The curvature of the energy in N for hard-core bosons on a strip of three triangles

The bonds ⟨ij⟩ are 1–2, 1–3, 2–3, 2–4, 3–4, 3–5, 4–5. N bosons, at most one to a site, have H = Σ [V nᵢnⱼ − t(bᵢ†bⱼ + bⱼ†bᵢ)]. With E(N) the lowest eigenvalue, is G = E(N + 1) + E(N − 1) − 2E(N) positive?
  (a) N = 3; t = 1 on 2–3, 3–4 and 2 elsewhere; V = 6 on 1–3, 3–5, 1 on 2–3, 3–4 and 2 elsewhere
  (b) N = 3; t = 1; V = 1

Bounds are rounded outwards (lower ones down, upper ones up). Percentages come from the rounded numbers as printed.

(a) Take N = 2. No off-diagonal element is positive, so by Perron–Frobenius some ground state is nonnegative and has every symmetry. Up to the site permutation (1 5)(2 4), the amplitudes (with their weights) are ψ₁ on 11000 (2), ψ₂ on 10100 (2), ψ₃ on 10010 (2), ψ₄ on 10001 (1), ψ₅ on 01100 (2), ψ₆ on 01010 (1). The weight w counts the configurations that share an amplitude. H is symmetric for the squared norm Σ wψ², and ⟨H⟩ = Σ wψ(Hψ)/Σ wψ². On the amplitudes, H acts as
  (Hψ)₁ = 2ψ₁ − ψ₂ − 2ψ₃ − 2ψ₅
  (Hψ)₂ = −ψ₁ + 6ψ₂ − ψ₃ − 2ψ₄ − 2ψ₅
  (Hψ)₃ = −2ψ₁ − ψ₂ − 2ψ₄ − 2ψ₅ − 2ψ₆
  (Hψ)₄ = −4ψ₂ − 4ψ₃
  (Hψ)₅ = −2ψ₁ − 2ψ₂ − 2ψ₃ − ψ₅ − ψ₆
  (Hψ)₆ = −4ψ₃ − 2ψ₅ + 2ψ₆
For any positive ψ, the lowest level is a weighted average of the entry-by-entry ratios Hψ/ψ, as the overlap of ψ with that nonnegative ground state shows. So the least ratio is a lower bound (Barta), while ⟨H⟩ is an upper bound. ψ = (16, 13, 32, 29, 27, 22) gives Hψ = (−99, −82, −201, −180, −171, −138), with ratios of about −6.19, −6.31, −6.28, −6.21, −6.33, −6.27. The least gives E(2) ≥ −19/3 ≥ −6.3334, and ⟨H⟩ = (−3168 − 2132 − 12864 − 5220 − 9234 − 3036)/(512 + 338 + 2048 + 841 + 1458 + 484) ≤ −6.2760.

Take N = 3. The amplitudes (with their weights) are ψ₁ on 11100 (2), ψ₂ on 11010 (2), ψ₃ on 11001 (2), ψ₄ on 10110 (2), ψ₅ on 10101 (1), ψ₆ on 01110 (1). Now
  (Hψ)₁ = 9ψ₁ − ψ₂ − 2ψ₃ − 2ψ₄
  (Hψ)₂ = −ψ₁ + 4ψ₂ − 2ψ₃ − ψ₄ − 2ψ₆
  (Hψ)₃ = −2ψ₁ − 2ψ₂ − 2ψ₄ − ψ₅
  (Hψ)₄ = −2ψ₁ − ψ₂ − 2ψ₃ + 7ψ₄ − 2ψ₅ − 2ψ₆
  (Hψ)₅ = −2ψ₃ − 4ψ₄ + 12ψ₅
  (Hψ)₆ = −4ψ₂ − 4ψ₄ + 4ψ₆
ψ = (8, 15, 26, 13, 7, 16) gives Hψ = (−21, −45, −79, −38, −20, −48), with ratios of about −2.625, −3, −3.04, −2.92, −2.86, −3. The least gives E(3) ≥ −79/26 ≥ −3.0385, and ⟨H⟩ = (−336 − 1350 − 4108 − 988 − 140 − 768)/(128 + 450 + 1352 + 338 + 49 + 256) = −7690/2573 ≤ −2.9887.

Take N = 4. The amplitudes (with their weights) are ψ₁ on 11110 (2), ψ₂ on 11101 (2), ψ₃ on 11011 (1). Now
  (Hψ)₁ = 12ψ₁ − 2ψ₂ − 2ψ₃
  (Hψ)₂ = −2ψ₁ + 13ψ₂ − ψ₃
  (Hψ)₃ = −4ψ₁ − 2ψ₂ + 6ψ₃
ψ = (11, 7, 35) gives Hψ = (48, 34, 152), with ratios of about 4.36, 4.86, 4.34. The least gives E(4) ≥ 152/35 ≥ 4.3428, and ⟨H⟩ = (1056 + 476 + 5320)/(242 + 98 + 1225) = 6852/1565 ≤ 4.3783.

Hence G ≥ 4.3428 − 6.3334 − 2·(−2.9887) = 3.9868 and G ≤ 4.3783 − 6.276 − 2·(−3.0385) = 4.1793, a range of 4.7% of the uncertified numerical value 4.079. So G > 0, and at any chemical potential μ strictly between 3.3447 and 7.3315, E − μN is lower at N = 3 than at 2 or 4.

(b) Take N = 2. Up to the site permutation (1 5)(2 4), the amplitudes (with their weights) are ψ₁ on 11000 (2), ψ₂ on 10100 (2), ψ₃ on 10010 (2), ψ₄ on 10001 (1), ψ₅ on 01100 (2), ψ₆ on 01010 (1). Now
  (Hψ)₁ = ψ₁ − ψ₂ − ψ₃ − ψ₅
  (Hψ)₂ = −ψ₁ + ψ₂ − ψ₃ − ψ₄ − ψ₅
  (Hψ)₃ = −ψ₁ − ψ₂ − ψ₄ − ψ₅ − ψ₆
  (Hψ)₄ = −2ψ₂ − 2ψ₃
  (Hψ)₅ = −ψ₁ − ψ₂ − ψ₃ − ψ₆
  (Hψ)₆ = −2ψ₃ − 2ψ₅ + ψ₆
ψ = (17, 22, 32, 29, 26, 25) gives Hψ = (−63, −82, −119, −108, −96, −91), with ratios of about −3.71, −3.73, −3.72, −3.72, −3.69, −3.64. The least gives E(2) ≥ −41/11 ≥ −3.7273, and ⟨H⟩ = (−2142 − 3608 − 7616 − 3132 − 4992 − 2275)/(578 + 968 + 2048 + 841 + 1352 + 625) = −3395/916 ≤ −3.7063.

Take N = 3. The amplitudes (with their weights) are ψ₁ on 11100 (2), ψ₂ on 11010 (2), ψ₃ on 11001 (2), ψ₄ on 10110 (2), ψ₅ on 10101 (1), ψ₆ on 01110 (1). Now
  (Hψ)₁ = 3ψ₁ − ψ₂ − ψ₃ − ψ₄
  (Hψ)₂ = −ψ₁ + 2ψ₂ − ψ₃ − ψ₄ − ψ₆
  (Hψ)₃ = −ψ₁ − ψ₂ − ψ₄ − ψ₅
  (Hψ)₄ = −ψ₁ − ψ₂ − ψ₃ + 2ψ₄ − ψ₅ − ψ₆
  (Hψ)₅ = −2ψ₃ − 2ψ₄ + 2ψ₅
  (Hψ)₆ = −2ψ₂ − 2ψ₄ + 3ψ₆
ψ = (13, 18, 30, 22, 23, 15) gives Hψ = (−31, −44, −76, −55, −58, −35), with ratios of about −2.38, −2.44, −2.53, −2.5, −2.52, −2.33. The least gives E(3) ≥ −38/15 ≥ −2.5334, and ⟨H⟩ = (−806 − 1584 − 4560 − 2420 − 1334 − 525)/(338 + 648 + 1800 + 968 + 529 + 225) ≤ −2.4909.

Take N = 4. The amplitudes (with their weights) are ψ₁ on 11110 (2), ψ₂ on 11101 (2), ψ₃ on 11011 (1). Now
  (Hψ)₁ = 5ψ₁ − ψ₂ − ψ₃
  (Hψ)₂ = −ψ₁ + 3ψ₂ − ψ₃
  (Hψ)₃ = −2ψ₁ − 2ψ₂ + 3ψ₃
ψ = (13, 21, 32) gives Hψ = (12, 18, 28), with ratios of about 0.92, 0.86, 0.875. The least gives E(4) ≥ 6/7 ≥ 0.8571, and ⟨H⟩ = (312 + 756 + 896)/(338 + 882 + 1024) = 491/561 ≤ 0.8753.

Hence G ≥ 0.8571 − 3.7273 − 2·(−2.4909) = 2.1116 and G ≤ 0.8753 − 3.7063 − 2·(−2.5334) = 2.2358, a range of 5.8% of the numerical value 2.152. So G > 0, and at any chemical potential μ strictly between 1.2364 and 3.348, E − μN is lower at N = 3 than at 2 or 4.